The bottom of a frustrated band on an infinite decorated chain of four sites per cell

The operator cᵢ† puts a particle on site i. H is the sum of h over all shifts of the site numbers by multiples of 4. Enclose the lowest one-particle energy E₀ for
  (a) h = (−c₁†c₃ − 2c₁†c₄ − 2c₁†c₅ − 2c₁†c₆ + c₂†c₃ − 2c₂†c₄ + c₄†c₅ − c₄†c₆ + h.c.) + 2c₁†c₁ − c₂†c₂ − c₃†c₃ + 2c₄†c₄
  (b) h = (−c₁†c₃ − c₁†c₄ − c₁†c₅ − c₁†c₆ − c₂†c₃ + 2c₂†c₄ − c₄†c₅ + 2c₄†c₆ + h.c.) + c₃†c₃ − c₄†c₄
  (c) h = (c₁†c₃ + 2c₁†c₄ + 2c₁†c₅ + c₁†c₆ + c₂†c₃ + 2c₂†c₄ + 2c₄†c₅ + c₄†c₆ + h.c.)
  (d) h = (c₁†c₃ − c₁†c₄ + c₁†c₅ − c₁†c₆ − c₂†c₃ − c₂†c₄ + c₄†c₅ + c₄†c₆ + h.c.)

Bounds are rounded outwards (lower ones down, upper ones up). Percentages come from the rounded numbers as printed.

(a) For amplitudes that gain a phase z = exp(ik) per cell, H becomes
  [2 − 2z − 2z⁻¹, −2z, −1, −2 + z⁻¹]
  [−2z⁻¹, −1, 1, −2 − z⁻¹]
  [−1, 1, −1, 0]
  [−2 + z, −2 − z, 0, 2]
Making every hopping negative can only lower E₀, as replacing ψ by |ψ| shows. The least ratio Hψ/ψ of any positive ψ is then a lower bound (Barta). With all hoppings negative and z = 1, (7, 6, 3, 5) goes to (−44, −38, −16, −29), so E₀ ≥ −19/3 ≥ −6.34.

With the true signs, and x = cos k in [−1, 1], the leading minors of H + 4.7 are
  −4x + 6.7 ≥ 2.7, least at x = 1
  −14.8x + 20.79 ≥ 5.99, least at x = 1
  −46.76x + 66.523 ≥ 19.763, least at x = 1
  118.4x² − 328.092x + 210.1041 ≥ 0.4121, least at x = 1
The last is never negative and the others are positive, so by Sylvester's criterion E₀ ≥ −4.7. But det(H + 4.6) = 115.2x² − 303.744x + 176.9776 is −11.5664 at x = 1, so a level lies below −4.6.

Hence −4.7 ≤ E₀ ≤ −4.6, a gap of 2.0% of the upper bound's depth below the spectrum's mean (at 1/2). Numerically (uncertified) E₀ ≈ −4.6968, so the upper bound has 97% of the slack.

(b) Now H(z) is
  [−z − z⁻¹, −z, −1, −1 − z⁻¹]
  [−z⁻¹, 0, −1, 2 + 2z⁻¹]
  [−1, −1, 1, 0]
  [−1 − z, 2 + 2z, 0, −1]
With all hoppings negative and z = 1, (6, 6, 2, 7) goes to (−34, −36, −10, −43), so E₀ ≥ −43/7 ≥ −6.15.

With the true signs, the leading minors of H + 4.9 are
  −2x + 4.9 ≥ 2.9, least at x = 1
  −9.8x + 23.01 ≥ 13.21, least at x = 1
  −57.82x + 125.959 ≥ 68.139, least at x = 1
  141.6x² − 354.998x + 220.1401 ≥ 6.7421, least at x = 1
So E₀ ≥ −4.9. But det(H + 4.8) = 139.2x² − 332.784x + 188.8816 is −4.7024 at x = 1, so a level lies below −4.8.

Hence −4.9 ≤ E₀ ≤ −4.8, a gap of 2.1% of the upper bound's depth below the spectrum's mean (at 0). Numerically E₀ ≈ −4.8430, so the lower bound has 57% of the slack.

(c) Now H(z) is
  [2z + 2z⁻¹, z, 1, 2 + 2z⁻¹]
  [z⁻¹, 0, 1, 2 + z⁻¹]
  [1, 1, 0, 0]
  [2 + 2z, 2 + z, 0, 0]
With all hoppings negative and z = 1, (4, 2, 1, 3) goes to (−31, −14, −6, −22), so E₀ ≥ −31/4 = −7.75.

With the true signs, the leading minors of H + 4.6 are
  4x + 4.6 ≥ 0.6, least at x = −1
  18.4x + 20.16 ≥ 1.76, least at x = −1
  82.64x + 83.536 ≥ 0.896, least at x = −1
  89.424x + 91.7856 ≥ 2.3616, least at x = −1
So E₀ ≥ −4.6. But det(H + 4.5) = 76.5x + 69.0625 is −7.4375 at x = −1, so a level lies below −4.5.

Hence −4.6 ≤ E₀ ≤ −4.5, a gap of 2.2% of the upper bound's depth below the spectrum's mean (at 0). Numerically E₀ ≈ −4.5771, so the upper bound has 77% of the slack.

(d) Now H(z) is
  [z + z⁻¹, −z, 1, −1 + z⁻¹]
  [−z⁻¹, 0, −1, −1 + z⁻¹]
  [1, −1, 0, 0]
  [−1 + z, −1 + z, 0, 0]
With all hoppings negative and z = 1, (8, 5, 3, 6) goes to (−36, −23, −13, −26), so E₀ ≥ −23/5 = −4.6.

With the true signs, the leading minors of H + 3.5 are
  2x + 3.5 ≥ 1.5, least at x = −1
  7x + 11.25 ≥ 4.25, least at x = −1
  24.5x + 32.375 ≥ 7.875, least at x = −1
  28x² + 98.75x + 72.3125 ≥ 1.5625, least at x = −1
So E₀ ≥ −3.5. But det(H + 3.4) = 27.2x² + 89.648x + 60.7136 is −1.7344 at x = −1, so a level lies below −3.4.

Hence −3.5 ≤ E₀ ≤ −3.4, a gap of 2.9% of the upper bound's depth below the spectrum's mean (at 0). Numerically E₀ ≈ −3.4556, so the upper bound has 56% of the slack.